Exact dimer ground states of a spin-½ chain with one dimer per cell

Each cell n ∈ ℤ has spins aₙ and bₙ of length ½ (ħ = 1), in that order. With Tₙ = aₙ + bₙ,

H = D + λV, D = Σₙ 0.5 Tₙ², V = Σₙ [bₙ·Tₙ₊₁ + bₙ₊₂·Tₙ].

Singlets on these dimers have energy 0. Bracket the range −λ₋ ≤ λ ≤ λ₊ in which no state is lower.

Bounds are rounded outwards (lower ones down, upper ones up). Percentages come from the printed bounds.

If C is a spin, or a sum of spins, outside a dimer of total spin T, and has length at most ℓ, then −r T²/2 ≤ C·T ≤ ℓ T²/2, with r = 1 for ℓ = ½ and ℓ + 1 otherwise, the triplet being the worst case. H ≥ 0 as long as each dimer's term in D pays for its terms in λV.

For λ > 0, the terms of V, grouped by dimer, obey (bₙ₋₁ + bₙ₊₂)·Tₙ ≥ −2 Tₙ²/2, so λ₊ ≥ 1/2. H is also the sum of the translates of

0.14 T₂² + 0.18 T₃² + 0.1 T₄² + 0.08 T₅² + λ[0.02 b₁·T₂ + 0.3 b₂·T₃ + 0.26 b₃·T₄ + 0.42 b₄·T₅ + 0.58 b₄·T₂ + 0.42 b₅·T₃],

which on b₁…b₅ first turns negative at |λ| = 0.5947 for total spin ½, 0.6012 for 3/2, 0.7162 for 5/2 and 2.2150 for 7/2 (and no sooner for any other), so λ₊ ≥ 0.594.

Any state with ⟨λV⟩ < 0 wins once |λ| > ⟨D⟩/|⟨V⟩|. Trial states that gained little or nothing are left out. As a product state that repeats every cell, couple b₁ with a₂ to a singlet, so that ⟨b₁·a₂⟩ = −3/4. Per cell this has ⟨D⟩ = 3/4 and ⟨V⟩ = −3/4, so λ₊ ≤ 1. The best state of a finite run, with singlets elsewhere, gives λ₊ ≤ 0.8836 on a₁…b₄ (total spin 1), 0.8123 on a₁…b₅ (0) and 0.7738 on a₁…b₆ (0). Matrix-product states of bond dimension χ give λ₊ ≤ 0.68768/0.92573 ≤ 0.7429 (χ = 8), 0.63294/0.87187 ≤ 0.726 (χ = 16) and 0.62530/0.86765 ≤ 0.7207 (χ = 32). The shares printed above for b₁…b₅ are rounded, so its optimized bound below is higher. Sharing each term among its copies in a cluster, equally or optimally, gives these lower bounds on λ₊:

best cluster tried of each length | equal shares | optimized | short of 0.7207 by | time
a₁…b₃ | 0.486 | 0.4999 | 31% | 0.03 s
b₁…b₄ | 0.385 | 0.544 | 25% | 0.04 s
a₁…b₄ | 0.531 | 0.597 | 17% | 0.06 s
b₁…b₅ | 0.494 | 0.597 | 17% | 0.09 s
a₁…b₅ | 0.5609 | 0.636 | 12% | 0.2 s
b₁…b₆ | 0.510 | 0.637 | 12% | 0.9 s
a₁…b₆ | 0.577 | 0.654 | 9.3% | 4 s

So 0.654 ≤ λ₊ ≤ 0.7207. The lower bound comes from the row a₁…b₆, and the upper from the state with χ = 32, by separate certificates that are not printed.

For λ < 0, the terms of −V, grouped by dimer, obey −(bₙ₋₁ + bₙ₊₂)·Tₙ ≥ −Tₙ²/2, so λ₋ ≥ 1.

As a product state that repeats every cell, point a₁, b₁ up. Per cell this has ⟨D⟩ = 1 and ⟨V⟩ = 1, so λ₋ ≤ 1. So λ₋ = 1 exactly.